A vacancy with 12 nuclei, in a field

An electron spin 1/2 has H = 100 Sᶻ + Σ A S·I (model values, MHz) with 3 × ¹⁴N (I = 1, A = 40), 3 × ¹⁴N (I = 1, A = 20), 3 × ¹¹B (I = 3/2, A = 12) and 3 × ¹⁴N (I = 1, A = 5). Bound the lowest energy E at M = Sᶻ + Σ Iᶻ = −10, 0 and 7.

Bounds are rounded outwards (lower ones down, upper ones up), and the pieces' minima and the coefficients in Hψ/ψ are rounded down. Gains and percentages come from the printed bounds.

A star of bonds has no sign problem, so by Perron–Frobenius each group's total spin K is maximal in the lowest state, K = (3, 3, 9/2, 3). Give each a piece A S·K + βSᶻ − μm, with m = Sᶻ + Kᶻ. These sum to H − μM if Σβ = 100 + 3μ, and then E ≥ μM + the sum of their minima. Their lower Breit–Rabi levels are −A/4 − μm − ½√(A²(K+½)² + 2Aβm + β²), or AK/2 ± β/2 − μm in the stretched states m = ±(K+½). With μ = 0, β = (56, 28, 9, 7) gives E ≥ −102.109 − 51.055 − 36.709 − 12.764 = −202.637 at every M.

Barta's bound is E ≥ min Hψ/ψ for any ψ > 0, with the off-diagonal elements made negative. View a group as 2K qubits with n up, and take ψ = Π zⁿ. To the diagonal energy, flip-flops add −Σ|A|z(2K − n)/2 with the electron up, and −Σ|A|n/(2z) with it down.

M = −10. The basis state Sᶻ = 1/2, Kᶻ = (−3, −3, −9/2, 0) gives E ≤ (100 − 40×3 − 20×3 − 12×9/2)/2 = −67. With μ = −4 the minima are:
  A = 40, β = 25, at m = −5/2: −10 − 10 − ½√(140² − 5000 + 25²) ≥ −81.695
  A = 20, β = 24, at m = −3/2: −5 − 6 − ½√(70² − 1440 + 24²) ≥ −42.765
  A = 12, β = 30, at m = −3: −3 − 12 − ½√(60² − 2160 + 30²) ≥ −39.187
  A = 5, β = 9, at m = −5/2: −1.25 − 10 − ½√(17.5² − 225 + 9²) ≥ −17.619
So E ≥ −81.695 − 42.765 − 39.187 − 17.619 + 40 = −141.266. With z = (0.546, 0.214, 0.118, 0.0462), Hψ/ψ is at least:
  electron up, Σn = 3: −159.925 + 30.92n₁ + 12.14n₂ + 6.708n₃ + 2.615n₄, least at (0, 0, 0, 3): −152.08
  electron down, Σn = 4: 74.5 − 56.631n₁ − 56.729n₂ − 56.848n₃ − 56.613n₄, least at (0, 0, 4, 0): −152.892
So E ≥ −152.892 by Barta. Diagonalizing 55 states certifies [−113.143, −113.142], with ⟨Kᶻ⟩ ≈ (−1.56, −2.08, −3.66, −2.84).

M = 0. The basis state Sᶻ = −1/2, Kᶻ = (3, 3, −5/2, −3) gives E ≤ −(100 + 40×3 + 20×3 − 12×5/2 − 5×3)/2 = −117.5. With μ = −2.8 the minima are:
  A = 40, β = 21, at m = 3/2: −10 + 4.2 − ½√(140² + 2520 + 21²) ≥ −80.902
  A = 20, β = 22, at m = 1/2: −5 + 1.4 − ½√(70² + 440 + 22²) ≥ −41.758
  A = 12, β = 30.6, at m = 0: −3 − ½√(60² + 30.6²) ≥ −36.677
  A = 5, β = 18, at m = −5/2: −1.25 − 7 − ½√(17.5² − 450 + 18²) ≥ −14.963
So E ≥ −80.902 − 41.758 − 36.677 − 14.963 = −174.3. With z = (1.3, 1.3, 1.3, 1), Hψ/ψ is at least:
  electron up, Σn = 13: −393.7 + 46n₁ + 23n₂ + 13.8n₃ + 5n₄, least at (0, 0, 7, 6): −267.1
  electron down, Σn = 14: 74.5 − 35.385n₁ − 17.693n₂ − 10.616n₃ − 5n₄, least at (6, 6, 2, 0): −265.2
So E ≥ −267.1 by Barta. Diagonalizing 576 states certifies [−152.714, −152.713], with ⟨Kᶻ⟩ ≈ (1.40, 0.90, 0.08, −2.12).

M = 7. The basis state Sᶻ = −1/2, Kᶻ = (3, 3, 9/2, −3) gives E ≤ −(100 + 40×3 + 20×3 + 12×9/2 − 5×3)/2 = −159.5. With μ = −2.4 the minima are:
  A = 40, β = 18, at m = 3/2: −10 + 3.6 − ½√(140² + 2160 + 18²) ≥ −80.704
  A = 20, β = 20, at m = 5/2: −5 + 6 − ½√(70² + 2000 + 20²) ≥ −41.721
  A = 12, β = 31, at m = 2: −3 + 4.8 − ½√(60² + 1488 + 31²) ≥ −37.088
  A = 5, β = 23.8, at m = −3/2: −1.25 − 3.6 − ½√(17.5² − 357 + 23.8²) ≥ −16.205
So E ≥ −80.704 − 41.721 − 37.088 − 16.205 − 16.8 = −192.518. With z = (1.96, 4.91, 8.85, 1), Hψ/ψ is at least:
  electron up, Σn = 20: −1097.2 + 59.2n₁ + 59.1n₂ + 59.1n₃ + 5n₄, least at (0, 6, 8, 6): −239.8
  electron down, Σn = 21: 74.5 − 30.205n₁ − 12.037n₂ − 6.678n₃ − 5n₄, least at (6, 6, 9, 0): −239.054
So E ≥ −239.8 by Barta. Diagonalizing 201 states certifies [−172.09, −172.08], with ⟨Kᶻ⟩ ≈ (2.58, 2.47, 3.30, −0.94).

Each bound's distance from the upper end of E's enclosure, relative to that end's gain below the basis state. The last two bounds optimize a log ψ that is quadratic in the n's:
M | gain | pieces | Barta | quadratic, lower | quadratic, upper
−10 | 46.142 | 61% | 86% | −114.07 (2.0%) | −113.138 (<0.01%)
0 | 35.213 | 61% | 325% | −156.30 (10%) | −152.672 (0.12%)
7 | 12.58 | 162% | 538% | −178.28 (49%) | −171.90 (1.4%)